Anticommutation bounds for Ising bonds with mixed axes on a 10-site fragment of the kagome lattice

With Pauli matrices X, Y, Z on 10 sites, H is the sum of
XᵢXⱼ on i–j = 1–2, 2–5, 3–7, 5–6, 5–8, 6–7, 8–10, 9–10
ZᵢZⱼ on i–j = 2–4, 3–6, 4–5, 6–8, 8–9
Bound its lowest eigenvalue E₀.

Bounds, including those on the stars' eigenvalues, are rounded outwards (lower ones down, upper ones up). Percentages come from the printed bounds.

The 13 terms alone give E₀ ≥ −13×1 = −13. If strings P anticommute in pairs, (Σ cP)² = Σ c². Split H into such groups, and add up their minima:
  X₁X₂ + Z₂Z₄ ≥ −√2
  X₂X₅ + Z₄Z₅ ≥ −√2
  X₃X₇ + Z₃Z₆ ≥ −√2
  X₅X₆ + Z₆Z₈ ≥ −√2
  X₅X₈ ≥ −1
  X₆X₇ ≥ −1
  X₈X₁₀ ≥ −1
  X₉X₁₀ + Z₈Z₉ ≥ −√2
So E₀ ≥ −5×√2 − 3×1 ≥ −10.072.

Halving some terms between two groups does better:
  X₁X₂ + 0.5Z₂Z₄ ≥ −√1.25
  X₂X₅ + 0.5Z₂Z₄ ≥ −√1.25
  X₃X₇ + 0.5Z₃Z₆ ≥ −√1.25
  X₅X₆ + 0.5Z₃Z₆ ≥ −√1.25
  X₅X₈ + Z₄Z₅ ≥ −√2
  X₆X₇ + Z₆Z₈ ≥ −√2
  X₈X₁₀ + 0.5Z₈Z₉ ≥ −√1.25
  X₉X₁₀ + 0.5Z₈Z₉ ≥ −√1.25
So E₀ ≥ −6×√1.25 − 2×√2 ≥ −9.537.

Or split H into stars, each with half of each of one site's bonds. Their lowest eigenvalues are at least −0.5 for {1}, −1.119 for {2}, −0.708 for {3,9}, −1 for {4,7,10}, −1.582 for {5} and −1.415 for {6,8}, so E₀ ≥ −10.447.

From above, take a stabilizer state with X₁X₂ = X₂X₅ = X₃X₇ = X₅X₆ = X₅X₈ = X₆X₇ = X₈X₁₀ = X₉X₁₀ = −1. The other 5 terms average 0, as each anticommutes with one of these (Z₂Z₄ with X₁X₂, Z₃Z₆ with X₃X₇, Z₄Z₅ with X₂X₅, Z₆Z₈ with X₅X₆, Z₈Z₉ with X₅X₈). So E₀ ≤ −8×1 = −8.

Diagonalization certifies −8.89224 ≤ E₀ ≤ −8.89223. Relative to that upper bound, the groups are 7.3% off, the stars 17% and the stabilizer state 10%. A moment bound minimizes ⟨H⟩ requiring only ⟨O†O⟩ ≥ 0, for O in the span of 1 and:
  the 30 single Paulis (33 moments after symmetry): no gain over −13
  the 13 terms, knowing only which anticommute (Lovász): E₀ ≥ −9.434, 6.1% off
  the terms, with their true products (46 moments): E₀ ≥ −9.434, 6.1% off
  + all strings on a site or bond (161 moments): E₀ ≥ −8.933, 0.46% off
  + products of touching terms (222 moments, 0.1 s): E₀ ≥ −8.89268, 0.0051% off
  + products of any two terms (424 moments, 0.3 s): E₀ ≥ −8.89224, <0.001% off

Uncertified means of each type of term:
term | Lovász | last relaxation | a ground state
XX | −0.848 | −0.884 | −0.884
ZZ | −0.530 | −0.365 | −0.365